Low levels of a power plus a logarithm, bounded by tangent power laws

In the continuum in three dimensions, H = −∇² + V(r) (ħ = 1, mass ½), with V(r) = ln r − 1/r. A level (n,ℓ) has n radial nodes and angular momentum ℓ. Bound (0,0), (0,1), (1,0), (1,1), (0,3), (2,0), (1,2), (1,3) and (3,0), with errors relative to each level's kinetic energy.

Bounds are rounded outwards (lower ones down, upper ones up). Errors and gaps come from the printed numbers.

Here V′ = 1/r² + 1/r is positive, and V″ = −(2 + r)/r³. If V is a convex function of h(r), each tangent c + a h lies below V and bounds every level from below, by min–max. Concavity gives upper bounds. Any contact radius t is valid. The tables round the best t, and give the tangent's a and c, the level in the potential a h, and the bound that results. Errors are measured from the middle of the node count's intervals, in the last table.

For h = −1/r, rV″ + 2V′ = 1/r is positive, so V is convex in h. Then a = 1 + t and c = 1 + ln(t). The Coulomb levels give E ≥ c − 0.25a²/N², with N = n + ℓ + 1. This is best where t³V′ = t + t² equals 2N².
level | N | t | a | c | level of a h | lower | error
(0,0) | 1 | 1 | 2.0000 | 1.0000 | −1.0000 | 0.000 | 21%
(0,1) | 2 | 2.4 | 3.400 | 1.87547 | −0.72250 | 1.152 | 15%
(1,0) | 2 | 2.4 | 3.400 | 1.87547 | −0.72250 | 1.152 | 43%
(1,1) | 3 | 3.8 | 4.800 | 2.3350 | −0.6400 | 1.695 | 33%
(0,3) | 4 | 5.2 | 6.200 | 2.6487 | −0.6006 | 2.048 | 8.8%
(2,0) | 3 | 3.8 | 4.800 | 2.3350 | −0.6400 | 1.695 | 53%
(1,2) | 4 | 5.2 | 6.200 | 2.6487 | −0.6006 | 2.048 | 26%
(1,3) | 5 | 6.6 | 7.600 | 2.8871 | −0.5776 | 2.309 | 22%
(3,0) | 4 | 5.2 | 6.200 | 2.6487 | −0.6006 | 2.048 | 59%

For h = r², rV″ − V′ = −3/r² − 2/r is negative, so V is concave in h. Then a = 0.5(1 + t)/t³ and c = −1.5/t − 0.5 + ln(t). The oscillator gives E ≤ c + M√a, with M = 4n + 2ℓ + 3. This is best where t³V′ = t + t² equals 0.5M².
level | M | t | a | c | level of a h | upper | error
(0,0) | 3 | 1.68 | 0.28260 | −0.8741 | 1.5948 | 0.721 | 51%
(0,1) | 5 | 3.1 | 0.068813 | 0.1475 | 1.3116 | 1.460 | 28%
(1,0) | 7 | 4.5 | 0.030178 | 0.6707 | 1.2160 | 1.887 | 60%
(1,1) | 9 | 5.9 | 0.016798 | 1.0207 | 1.1665 | 2.188 | 45%
(0,3) | 9 | 5.9 | 0.016798 | 1.0207 | 1.1665 | 2.188 | 15%
(2,0) | 11 | 7.3 | 0.010668 | 1.2824 | 1.1361 | 2.419 | 61%
(1,2) | 11 | 7.3 | 0.010668 | 1.2824 | 1.1361 | 2.419 | 36%
(1,3) | 13 | 8.7 | 0.0073652 | 1.4909 | 1.1157 | 2.607 | 30%
(3,0) | 15 | 10.1 | 0.0053868 | 1.6640 | 1.1009 | 2.765 | 60%

For h = ln r, rV″ + V′ = −1/r² is negative, so V is concave in h. Then a = 1/t + 1 and c = −1/t − ln(t)/t. By scaling, E ≤ c + a[ε − ½ ln a], where ε is a node-count bound for −∇² + ln r.
level | ε | t | a | c | level of a h | upper | error
(0,0) | 1.0444 | 1.29 | 1.7752 | −0.97259 | 1.34461 | 0.373 | 16%
(0,1) | 1.6412 | 2.7 | 1.3704 | −0.7382 | 2.0332 | 1.295 | 5.1%
(1,0) | 1.8475 | 3.4 | 1.29411765 | −0.6540516 | 2.2240518 | 1.571 | 16%
(1,1) | 2.151 | 4.7 | 1.2128 | −0.5420 | 2.4917 | 1.950 | 7.3%
(0,3) | 2.2842 | 5.5 | 1.18182 | −0.49177 | 2.60080 | 2.1091 | 1.4%
(2,0) | 2.2897 | 5.5 | 1.1818 | −0.4918 | 2.6073 | 2.116 | 13%
(1,2) | 2.3875 | 6.1 | 1.1639 | −0.4604 | 2.6905 | 2.231 | 4.3%
(1,3) | 2.5798 | 7.5 | 1.1333 | −0.4020 | 2.8528 | 2.451 | 2.8%
(3,0) | 2.5958 | 7.6 | 1.13158 | −0.3984 | 2.8674 | 2.469 | 11%

A validated node count gives the true levels. They are shown with the gap between the best bounds above, the uncertified kinetic energy and mean radius, and the local power 1 + rV″/V′ there:
level | E between | envelope gap | ⟨T⟩ | ⟨r⟩ | power
(0,0) | 0.2113 and 0.2114 | 37% | 0.995 | 1.43 | −0.41
(0,1) | 1.2588 and 1.2589 | 20% | 0.709 | 2.86 | −0.26
(1,0) | 1.4596 and 1.4597 | 59% | 0.712 | 3.72 | −0.21
(1,1) | 1.9041 and 1.9042 | 40% | 0.631 | 5.24 | −0.16
(0,3) | 2.10053 and 2.10054 | 10% | 0.596 | 5.69 | −0.15
(2,0) | 2.0336 and 2.0337 | 66% | 0.636 | 6.12 | −0.14
(1,2) | 2.2052 and 2.2053 | 31% | 0.595 | 6.69 | −0.13
(1,3) | 2.4351 and 2.4352 | 25% | 0.575 | 8.13 | −0.11
(3,0) | 2.4033 and 2.4034 | 70% | 0.601 | 8.56 | −0.10

Of the eight steps between these levels in order of energy, the envelopes prove (0,0) < (0,1) and (1,0) < (1,1). Convexity in −1/r itself (Baumgartner–Grosse–Martin) puts (1,0) above (0,1), (2,0) above (1,1) and (1,2) above (0,3), in fact by 0.20, 0.13 and 0.10. Concavity in r² puts (1,1) below (0,3) and (2,0) below (1,2), in fact by 0.20 and 0.17.